Casimir inequalities for a spin-(1, ½, ½, ½, 1) Heisenberg strip with five sites, one pentagon and one hexagon per cell

Each cell n ∈ ℤ has spins aₙ, bₙ, cₙ, dₙ and fₙ of lengths 1, ½, ½, ½ and 1 (ħ = 1), and

H = Σₙ [aₙ·bₙ + bₙ·fₙ + aₙ·dₙ + cₙ·fₙ + cₙ·dₙ + dₙ·aₙ₊₁ + fₙ·cₙ₊₁].

Bound the ground-state energy per cell, e, in exact rationals by adding angular momenta.

Bounds and percentage ranges are rounded outwards (lower ends down, upper ends up), but a fraction's decimal after ≈ is rounded to the nearest. The gap and percentages come from the printed bounds.

Averaged over n, let x = ⟨aₙ·bₙ + bₙ·fₙ⟩/2, y = ⟨aₙ·dₙ + cₙ·fₙ⟩/2, z = ⟨cₙ·dₙ⟩ and u = ⟨dₙ·aₙ₊₁ + fₙ·cₙ₊₁⟩/2, so that e = 2x + 2y + z + 2u. A block here is two groups of spins, with one coupling inside each and one between them. The pairs in a group of total length A add up to [A(A + 1) − Σs(s + 1)]/2, and groups of lengths A ≥ B have a scalar product in [−B(A + 1), AB]. A block's lowest level, averaged over its images under the lattice's symmetries, is a linear inequality on the means, and a linear program combines these.

Single bonds give x ≥ −1, y ≥ −1, z ≥ −3/4 and u ≥ −1, so e ≥ −2 − 2 − 3/4 − 2 = −27/4 = −6.75.

Blocks of three spins:
- b₁·(a₁ + f₁) ≥ −½×(2 + 1), so x ≥ −3/4 (the last optimum had −1).
- c₁·(d₁ + f₁) ≥ −½×(3/2 + 1), so y + z ≥ −5/4 (was −7/4).
- d₁·(a₁ + a₂) ≥ −½×(2 + 1), so y + u ≥ −3/2 (was −2).
- d₁·(c₁ + a₂) ≥ −½×(3/2 + 1), so z + u ≥ −5/4 (was −7/4).
Then e = 2x + (1/2)(y + z) + (3/2)(y + u) + (1/2)(z + u) ≥ −3/2 − 5/8 − 9/4 − 5/8 = −5. An optimal point is x = −3/4, y = −3/4, z = −1/2, u = −3/4.

Blocks of four spins:
- d₁·(a₁ + c₁ + a₂) ≥ −½×(5/2 + 1), so y + z + u ≥ −7/4 (was −2).
Then e = 2x + (y + z + u) + (y + u) ≥ −3/2 − 7/4 − 3/2 = −19/4 = −4.75. An optimal point is x = −3/4, y = −1/2, z = −1/4, u = −1. Such blocks of five or six gain nothing in x, y, z and u alone.

Bring in the uncoupled p = ⟨aₙ·cₙ + dₙ·fₙ⟩/2, q = ⟨cₙ·aₙ₊₁ + fₙ·dₙ₊₁⟩/2, r = ⟨aₙ·fₙ⟩ and t = ⟨aₙ·aₙ₊₁ + fₙ·fₙ₊₁⟩/2, which must cancel in the end:
- With a₁ + f₁ of length 0, 1 or 2, 4 b₁·(a₁ + f₁) + a₁·f₁ is at least 0 − 2 = −2, −4 − 1 = −5 or −6 + 1 = −5, so 8x + r ≥ −5.
- With a₁ + c₁ + a₂ of length ½, 3/2 or 5/2, 5 d₁·(a₁ + c₁ + a₂) + a₁·c₁ + a₁·a₂ + c₁·a₂ is at least −15/4 − 2 = −23/4, −25/4 − 1/2 = −27/4 or −35/4 + 2 = −27/4, so 5y + 5z + 5u + p + q + t ≥ −27/4.
- With a₁ + d₁ and c₁ + f₁ of lengths (½, ½), (½, 3/2), (3/2, ½) or (3/2, 3/2), −3 (a₁ + d₁)·(c₁ + f₁) + a₁·d₁ + 3 c₁·f₁ is at least −3/4 − 1 − 3 = −19/4, −9/4 − 1 + 3/2 = −7/4, −9/4 + 1/2 − 3 = −19/4 or −27/4 + 1/2 + 3/2 = −19/4, so 4y − 3z − 6p − 3r ≥ −19/4.
- With c₁ + f₁ of length ½ or 3/2, −3 a₁·(c₁ + f₁) + 2 c₁·f₁ is at least −3/2 − 2 = −7/2 or −9/2 + 1 = −7/2, so 2y − 3p − 3r ≥ −7/2.
- With a₁ + c₁ of length ½ or 3/2, −3 a₂·(a₁ + c₁) + 2 a₁·c₁ is at least −3/2 − 2 = −7/2 or −9/2 + 1 = −7/2, so 2p − 3q − 3t ≥ −7/2.
Then e = (1/4)(8x + r) + (9/40)(5y + 5z + 5u + p + q + t) + (1/24)(4y − 3z − 6p − 3r) + (5/8)(y + u) + (1/24)(2y − 3p − 3r) + (1/4)u + (3/40)(2p − 3q − 3t) ≥ −5/4 − 243/160 − 19/96 − 15/16 − 7/48 − 1/4 − 21/80 = −73/16 = −4.5625. An optimal point is x = −67/96, y = −1/2, z = −1/6, u = −1, p = 1/4, q = 1/3, r = 7/12, t = 1.

All two-group blocks of up to six among seven consecutive spins (ordered a₁, b₁, c₁, d₁, f₁, a₂, …), with 20 unknowns, give e ≥ −4.4959 from 16 inequalities, a separate certificate that is not printed. The uncoupled p, q, r and t were picked with hindsight, by trying subsets of the means in this program's certificate.

From above, take products of blocks in which two groups at full length are coupled to their least total spin. The projection theorem gives the moments, and a bond between blocks has their product. Periods of 1 and 2 cells were searched.
- Single spins, repeated every cell: point a₁, f₁ up and b₁, c₁, d₁ down. Then x = −1/2, y = −1/2, z = 1/4 and u = −1/2, so e ≤ −11/4 = −2.75.
- Pairs, repeated every cell: couple a₂ with d₁ to total spin ½, pointing up, so that ⟨d₁·a₂⟩ = −1, ⟨aᶻ₂⟩ = 2/3 and ⟨dᶻ₁⟩ = −1/6; point f₁ up and b₁, c₁ down. Then x = (−1/3 − 1/2)/2 = −5/12, y = (−1/2 − 1/9)/2 = −11/36, z = 1/12 and u = (−1 − 1/2)/2 = −3/4, so e ≤ −103/36 ≈ −2.8611.
- Up to five spins, repeated every two cells: couple f₁ + a₂ + f₂ (spin 3) with b₂ + c₂ (spin 1) to total spin 2, pointing down, so that, for example, ⟨f₁·b₂⟩ = −2/3, ⟨fᶻ₁⟩ = −8/9 and ⟨bᶻ₂⟩ = 1/3; couple d₂ + b₃ + d₃ (spin 3/2) with a₃ to total spin ½, pointing up, so that, for example, ⟨d₂·a₃⟩ = −5/6, ⟨dᶻ₂⟩ = 5/18 and ⟨aᶻ₃⟩ = −1/3; point c₁ up. Then x = (−5/6 − 2×2/3 − 20/81)/4 = −391/648, y = (−4/9 − 2/3 − 5/6 − 20/81)/4 = −355/648, z = (5/36 + 5/54)/2 = 25/216 and u = (−20/81 − 5/6 − 2/3 − 4/9)/4 = −355/648, so e ≤ −709/216 ≈ −3.2824.

Numerically, locally translation-invariant density matrices on 9 spins certify e ≥ −4.300 (1 s for the best cluster tried), and a matrix-product state of bond dimension 32 certifies e ≤ −4.122 (1 s). The gap between the rational bounds −4.4959 (from all two-group blocks) and −709/216 is 1.21, about 29% of |e| ≈ 4.122. By the numerical bounds, the rational lower bound's own error is 16 to 31% of that gap.

The matrix-product state has x = −0.679, y = −0.675, z = 0.016, u = −0.715, p = −0.178, q = −0.095, r = 0.627 and t = 0.718 (uncertified). Its excess over −73/16, which includes its own error, is the sum of each inequality's slack times its multiplier:

inequality | slack | multiplier | product
8x + r ≥ −5 | 0.195 | 1/4 | 0.049
5y + 5z + 5u + p + q + t ≥ −27/4 | 0.325 | 9/40 | 0.073
4y − 3z − 6p − 3r ≥ −19/4 | 1.189 | 1/24 | 0.050
y + u ≥ −3/2 | 0.110 | 5/8 | 0.069
2y − 3p − 3r ≥ −7/2 | 0.803 | 1/24 | 0.033
u ≥ −1 | 0.285 | 1/4 | 0.071
2p − 3q − 3t ≥ −7/2 | 1.275 | 3/40 | 0.096

These products, from the rounded means, add up to 0.441.

With coupling J on the u bonds, e = 2x + 2y + z + 2Ju. Leaving out the uncoupled pairs, the inequalities above give:

J | optimal x, y, z, u | e ≥
0 to 1 | −3/4, −1, −1/4, −1/2 | −15/4 − J
1 to 4 | −3/4, −1/2, −1/4, −1 | −11/4 − 2J